A moment bootstrap for the infinite-U Hubbard model on the stub chain at n = 1/2

Spin-½ electrons move on an infinite one-dimensional lattice with sites A, B and C in each cell, and the operators c are projected so that no site is doubly occupied. Each cell's bonds, with the far end's cell offset in brackets, are of two types:
  α (backbone): A–B, B–A(1)
  β (stubs): A–C
Coordination numbers are 3 for A, 2 for B, and 1 for C.

  H = −Σ_bonds t T_ij,

with T_ij = Σ_σ (c†_iσ c_jσ + h.c.) and n_i = n_i↑ + n_i↓. Here t = 1. There are n = 1/2 electrons per site, or 3/2 per cell, and e is the ground-state energy per site. Which families of operators raise the lower bound on e most?

Bounds on e are rounded outwards (lower ones down, upper ones up), and a tiny safety margin can shift even round values. Gaps and percentages come from the rounded bounds.

For any operators O_a, the matrix ⟨O_a† O_b⟩ is positive semidefinite. The expectation values (moments) of a ground state averaged over the symmetries of H obey this. So the least energy of all symmetric moments that do, and that have the given density, is a lower bound, which a sum of squares certifies. Sites are named by position, so B1 is site B of cell 1. The equations of motion
  [c↑(A1), H] = −[c↑(B0) + c↑(B1) + c↑(C1)] + 0.5 n(A1) [c↑(B0) + c↑(B1) + c↑(C1)] − (S(A1)·σ [c(B0) + c(B1) + c(C1)])↑,
  [c↑(B0), H] = −[c↑(A0) + c↑(A1)] + 0.5 n(B0) [c↑(A0) + c↑(A1)] − (S(B0)·σ [c(A0) + c(A1)])↑,
  [c↑(C0), H] = −c↑(A0) + 0.5 n(C0) c↑(A0) − (S(C0)·σ c(A0))↑
suggest which O to try, with S_i the spin at i and σ the Pauli matrices.

Positive density matrices on single bonds, kept throughout, give e ≥ −1.0001. At that optimum the amplitudes g = ⟨c†_i↑ c_j↑⟩ around site A have Σg² = 3 × 0.250² ≈ 0.188, about at Pauli's limit ⟨n↑⟩(1 − ⟨n↑⟩) = 0.250 × 0.750 ≈ 0.188. Operators are taken from windows: those of radius 0 to 5, counted in bonds, around the sites A0 B0 hold 2, 5, 8, 11, 14 and 17 sites. Taking as O every c_i and c†_i in the largest window gives −0.8152. That optimum has Σg² = 2 × 0.188² + 0.236² ≈ 0.126. The site is empty, spin up or spin down with probabilities 0.387, 0.3065 and 0.3065, and Cauchy–Schwarz limits Σg² to 0.387 × 0.3065 ≈ 0.119, so no state has these moments. With windows of radius 0, 1, 2, 3 and 5 this bound is −1.0001, −0.8369, −0.8188, −0.8159 and −0.8152.

Upper bounds come from trial states. Uncorrelated sites, filled at random, have energy 0. A Fermi sea with one fixed spin direction on each site (a net spin of 0.25 per site) gives e ≤ −0.5592. Matrix-product states of bond dimension 16, 40 and 100 give e ≤ −0.5992, −0.5998 and −0.6000. A gap is the distance from a lower bound to −0.6000, relative to the energy 0.6000 gained over the uncorrelated sites.

Each round now tries every remaining family and keeps the best. One-site operators fill the window of radius 3, and the others that of radius 2, which has 7 bonds. Here a pair i, j is a bond; a triple i, j, k is any three connected sites; l is two bonds from i; ñ_i = n_i − 2/3. Adjoints and all spin components are included. The 5-site ρ is the density matrix of the sites A0 B0 C0 A1 C1. A ground state also has ⟨[H, O]⟩ = 0, which is tried for number-conserving O of low degree whose equation needs no new moments. Trials above a size limit were skipped. Each entry is the rise of the rounded lower bound, in percent of the distance 0.2152 from −0.8152 to the upper bound, and 0 stands for anything under 0.05.
family | new moments at first | round 1 | round 2 | round 3 | round 4 | round 5
{n_i, S_i, c†_i c_j} | 116 | 84.2 | 0.9 | 0 | 0 | 0
c_i c_j | 22 | 5.0 | 0.6 | 0 | 0 | 0
ñ_i c_j | 96 | 71.5 | 2.7 | 1.1 | not tried | not tried
S_i c_j | 128 | 84.3 | kept | kept | kept | kept
S_i S_j | 30 | 0 | 0 | 0 | 0 | 0
c†_i c_j c_k | 613 | 60.6 | 7.6 | kept | kept | kept
ñ_i ñ_j c_k | 258 | 29.6 | 1.4 | not tried | not tried | not tried
c_i c_j c_k | 112 | 0 | 0 | 0.7 | 0.1 | 0.1
ñ_i c_l | 124 | 3.2 | 0.5 | 0.7 | not tried | not tried
S_i c_l | 169 | 5.9 | 3.6 | 1.4 | kept | kept
5-site ρ | 319 | 69.0 | 3.7 | 0.6 | not tried | not tried
⟨[H, O]⟩ = 0 | 0 | no equations | 0.2 | 0.2 | 0.3 | kept
Once c†_i c_j c_k is in, the gain from c_i c_j c_k grows from 0% to 0.7%. Most of what {n_i, S_i, c†_i c_j} offered in round 1 is also supplied by S_i c_j. Most of what ñ_i c_j offered in round 1 is also supplied by S_i c_j.

In the ladder each row adds to those above it. The last columns are some uncertified means at one optimum. Sums and limits use their unrounded values.
added | moments | largest matrix | seconds for this solve alone | lower bound | gap | T_ij on α | T_ij on β | S_i·S_j on α | S_i·S_j on β | Σg² | its Cauchy–Schwarz limit
bonds only | 9 | 2 | <0.1 | −1.0001 | 67% | 1.000 | 1.000 | 0.000 | 0.000 | 0.188 | 0.125
c_i | 38 | 17 | <0.1 | −0.8152 | 36% | 0.750 | 0.945 | −0.032 | −0.009 | 0.126 | 0.119
S_i c_j | 166 | 31 | <0.1 | −0.6337 | 5.6% | 0.602 | 0.696 | −0.071 | −0.063 | 0.076 | 0.125
c†_i c_j c_k | 1005 | 79 | 1 | −0.6174 | 2.9% | 0.584 | 0.685 | −0.065 | −0.072 | 0.072 | 0.125
S_i c_l | 1496 | 95 | 3 | −0.6144 | 2.4% | 0.578 | 0.687 | −0.066 | −0.070 | 0.071 | 0.125
⟨[H, O]⟩ = 0 | 1496 | 95 | 3 | −0.6138 | 2.3% | 0.569 | 0.704 | −0.070 | −0.070 | 0.071 | 0.125
c_i c_j c_k | 1525 | 95 | 2 | −0.6135 | 2.3% | 0.568 | 0.704 | −0.070 | −0.071 | 0.071 | 0.125

From the bound −0.6135 after round 5, leaving out c_i costs 0.0174; c†_i c_j c_k costs 0.0114; S_i c_j costs 0.0083; S_i c_l costs 0.0019; ⟨[H, O]⟩ = 0 costs 0.0006; c_i c_j c_k costs 0.0003.

The gap 0.0135 of the best bound splits among the terms of H by the difference of their uncertified means:
term | coefficient per site | mean in the bound | in the best trial state | part of the gap
T_ij on α bonds | −2/3 | 0.5683 | 0.5537 | 0.0097
T_ij on β bonds | −1/3 | 0.7038 | 0.6927 | 0.0037
These approximate parts add up to 0.0134.

Result: −0.6135 ≤ e ≤ −0.6000, a gap of 2.3%. The best mean-field energy found, −0.5592, is too high by 0.0408 to 0.0543.